Certified correlations of a spin-½ Heisenberg strip with three sites, one triangle and three squares per cell

Each cell n ∈ ℤ has spins aₙ, bₙ and cₙ of length ½ (ħ = 1), and

H = Σₙ [aₙ·bₙ + aₙ·cₙ + cₙ·aₙ₊₁ + aₙ·bₙ₊₁ + bₙ·aₙ₊₁ + cₙ·cₙ₊₁].

Bound the mean of O = aₙ·cₙ, averaged over n, in every ground state, and then other correlations.

Bounds are rounded outwards (lower ones down, upper ones up). Widths come from the printed bounds.

The spectrum of O runs from −0.75 to 0.25. A matrix-product state of bond dimension χ = 48 has energy at most U = −1.6655 per cell. A ground state of H is a trial state for H + tΣₙO, so if that operator's energy is at least L(t), then t⟨O⟩ ≥ L(t) − U.

For t = 1, that operator is the sum of the translates of

K = 0.75 a₂·b₂ + 0.25 a₃·b₃ + 1.5 a₂·c₂ + 0.5 a₃·c₃ + 0.75 c₁·a₂ + 0.25 c₂·a₃ + a₂·b₃ + 0.75 b₁·a₂ + 0.25 b₂·a₃ + 0.5 c₁·c₂ + 0.5 c₂·c₃.

The lowest sectors of K begin at −1.924 for total spin 0, −2.042 for 1 and −2.012 for 2. So ⟨O⟩ ≥ (−2.042 + 1.6655)/1 ≥ −0.377.

For t = −2, take

K = 0.8 a₂·b₂ + 0.2 a₃·b₃ − 1.1 a₂·c₂ + 0.1 a₃·c₃ + 0.35 c₁·a₂ + 0.65 c₂·a₃ + a₂·b₃ + 0.85 b₁·a₂ + 0.15 b₂·a₃ + 0.5 c₁·c₂ + 0.5 c₂·c₃.

The lowest sectors of K begin at −1.810 for total spin 0, −1.92301 for 1 and −1.920 for 2. So ⟨O⟩ ≤ (−1.924 + 1.6655)/(−2) ≤ 0.130.

Averaged over translations, any state's density matrix on the consecutive sites b₁, c₁, a₂, b₂, c₂, a₃, b₃, c₃, a₄, b₄, c₄ (written b₁…c₄) has equal marginals on its first and last eight spins. Minimizing the energy over all such matrices, at round values of t picked with hindsight from the optimization below, gives:

t | L(t) | ⟨O⟩
−2 | −1.830 | ≤ 0.083
−1 | −1.743 | ≤ 0.078
−0.5 | −1.725 | ≤ 0.119
0.2 | −1.7438 | ≥ −0.392
0.5 | −1.794 | ≥ −0.257
1 | −1.963 | ≥ −0.298

With t optimized for each side, and shown rounded, the interval closes as follows. Each row rests on separate certificates, which are not printed. Widths are fractions of the operator's spectral range.

best cluster tried of each length, by L(0) | L(0) | best t (lower, upper) | ⟨O⟩ | width | time
c₁…b₃ | −2.367 | 2.021, −11.5 | −0.719 to 0.233 | 95% | 0.08 s
a₁…a₃ | −2.00001 | 1.372, −3.94 | −0.502 to 0.173 | 68% | 0.1 s
b₁…c₃ | −1.832 | 0.95586, −1.97 | −0.307 to 0.107 | 41% | 0.2 s
a₁…c₃ | −1.788 | 0.867, −1.78 | −0.300 to 0.094 | 39% | 0.3 s
b₁…b₄ | −1.753 | 0.79, −1.32 | −0.271 to 0.075 | 35% | 0.7 s
b₁…c₄ | −1.728 | 0.594, −1.3 | −0.254 to 0.075 | 33% | 3 s

Without any U, b₁…c₄ allows −0.75 to 0.25; with U = −1.12499 (χ = 1), −0.706 to 0.236; with U = −1.382 (χ = 2), −0.579 to 0.191; with U = −1.55 (χ = 4), −0.395 to 0.138; with U = −1.641 (χ = 8), −0.290 to 0.092.

The same method bounds other means. The last two columns, from the density matrix that gives L(0) and from the trial state, are uncertified.

operator | spectral range | proved on b₁…c₄ | width | at L(0) | trial state
aₙ·bₙ | 1 | −0.587 to −0.183 | 40% | −0.392 | −0.415
aₙ·cₙ | 1 | −0.254 to 0.075 | 33% | −0.052 | −0.096
aₙ·bₙ₊₁ | 1 | −0.566 to −0.223 | 34% | −0.390 | −0.343
cₙ·cₙ₊₁ | 1 | −0.501 to −0.197 | 30% | −0.449 | −0.372
bₙ·cₙ | 1 | −0.119 to 0.166 | 29% | 0.028 | 0.059
aₙ·aₙ₊₁ | 1 | 0.117 to 0.249 | 13% | 0.217 | 0.208
bₙ·bₙ₊₁ | 1 | 0.118 to 0.25 | 13% | 0.223 | 0.216
bₙ·cₙ₊₁ | 1 | −0.139 to 0.162 | 30% | 0.017 | 0.040
cₙ·aₙ₊₂ | 1 | −0.190 to 0.104 | 29% | −0.006 | −0.027

The signs of ⟨aₙ·cₙ⟩, ⟨bₙ·cₙ⟩, ⟨bₙ·cₙ₊₁⟩ and ⟨cₙ·aₙ₊₂⟩ stay open.